LiH³⁺ in a hard spheroid

Let r₁ and r₂ be the distances from z = −0.25 and z = 0.25 on the axis. An electron is kept to r₁ + r₂ < 1.5, with ψ = 0 on the boundary and H = −½∇² − 1/r₁ − 3/r₂, in atomic units. Enclose E, the lowest level with L_z = 0, in the 3D continuum.

Bounds are rounded outwards (lower ones down, upper ones up), as are the least and greatest ratios before they are added. Gaps come from the printed numbers.

Removing the wall and merging the charges gives E ≥ −8.

With ξ, η = (r₁ ± r₂)/0.5 and ψ = f(ξ)g(η), 2r₁r₂(H − ε)ψ/ψ = α(ξ) + β(η), where
  αf = (1 − ξ²)f″ − 2ξf′ − (0.125εξ² + 2ξ)f,
  βg = (η² − 1)g″ + 2ηg′ + (0.125εη² − η)g.
For positive f and g that vanish at the wall, min α + min β ≥ 0 proves E ≥ ε, and max α + max β ≤ 0 proves E ≤ ε, since (H − ε)ψ/ψ then has one sign (Barta). Put ξ = 1 + 2t in f and η = 1 − 2t in g, with derivatives in t from now on. When a quotient's numerator and denominator are expanded in t^j(1 − t)^(n − j), it is a weighted mean of the ratios of their coefficients.

At ε = −3.9:
  αf = −(t + t²)f″ − (1 + 2t)f′ − (1.5125 + 2.05t − 1.95t²)f, and a finite α needs f″(1) = −(3/2)f′(1),
  f = (1 − t)(9 − 8t + 4t² − t³) = 9 − 17t + 12t² − 5t³ + t⁴,
  α = (3.3875 − 3.35t + 3.9t² − 2.2875t³ + 9.85t⁴ − 1.95t⁵)/(9 − 8t + 4t² − t³),
  with ratios 3.3875/9 ≈ 0.3764, 13.5875/37 ≈ 0.3672, 24.375/62 ≈ 0.3931, 23.1875/53 ≈ 0.4375, 20.5125/23 ≈ 0.8918, 9.55/4 ≈ 2.3875.
  βg = −(t − t²)g″ − (1 − 2t)g′ − (1.4875 − 3.95t + 1.95t²)g,
  g = 30 − 34t + 22t² − 9t³ + 2t⁴,
  β = (−10.625 + 13.075t − 12.525t² + 26.5875t³ − 41.425t⁴ + 25.45t⁵ − 3.9t⁶)/(30 − 34t + 22t² − 9t³ + 2t⁴),
  with ratios −10.625/30 ≈ −0.3542, −50.675/146 ≈ −0.3471, −106.525/302 ≈ −0.3527, −105.2625/339 ≈ −0.3105, −65.4375/217 ≈ −0.3016, −26.1125/75 ≈ −0.3482, −3.3625/11 ≈ −0.3057.
Since 0.367 − 0.355 > 0, E ≥ −3.9.

At ε = −2:
  αf = −(t + t²)f″ − (1 + 2t)f′ − (1.75 + 3t − t²)f,
  f = (1 − t)(9 − 7t + 2t²) = 9 − 16t + 9t² − 2t³,
  α = (0.25 − 2.75t + 2.5t² − 13t³ + 2t⁴)/(9 − 7t + 2t²),
  with ratios 0.25/9 ≈ 0.028, −1.75/29 ≈ −0.060, −4.25/35 ≈ −0.121, −15.25/19 ≈ −0.803, −11/4 ≈ −2.750.
  βg = −(t − t²)g″ − (1 − 2t)g′ − (1.25 − 3t + t²)g,
  g = 5 − 4t + t²,
  β = (−2.25 + 8t − 12.25t² + 7t³ − t⁴)/(5 − 4t + t²),
  with ratios −2.25/5 ≈ −0.450, −1/16 ≈ −0.063, −1.75/19 ≈ −0.092, −2.5/10 ≈ −0.250, −0.5/2 ≈ −0.250.
Since 0.03 − 0.06 < 0, E ≤ −2.

Polynomials fitted to flatten α and β do better, and are checked exactly. Numerical solutions guide the fits and each ε. The ranges are taken at ε ≈ E, and gaps are relative to the free level's binding 9/2 for charge 3. Degree 2 gave no enclosure.
degree | range of α | range of β | lower | upper | relative gap | seconds
3 | 0.56 | 0.028 | −6.9 | −1.9 | 1.1 | 0.2
4 | 0.038 | 0.0026 | −3.70 | −3.48 | 0.049 | 0.2
6 | 0.0017 | 1.2e-5 | −3.5825 | −3.5738 | 0.0019 | 0.1
8 | 7.4e-5 | 2.8e-8 | −3.57928 | −3.57891 | 8.2e-5 | 0.2
11 | 4.5e-7 | 1.3e-12 | −3.5791100 | −3.5791077 | 5.1e-7 | 0.2
α and β approach the separation constants 0.3245 and −0.3245 (uncertified).

Varying the wall's ξ:
wall's ξ | lower | upper
2.4 | 0.5968 | 0.5969
3 | −3.5792 | −3.5791
3.8 | −5.4529 | −5.4528
4.6 | −6.0599 | −6.0598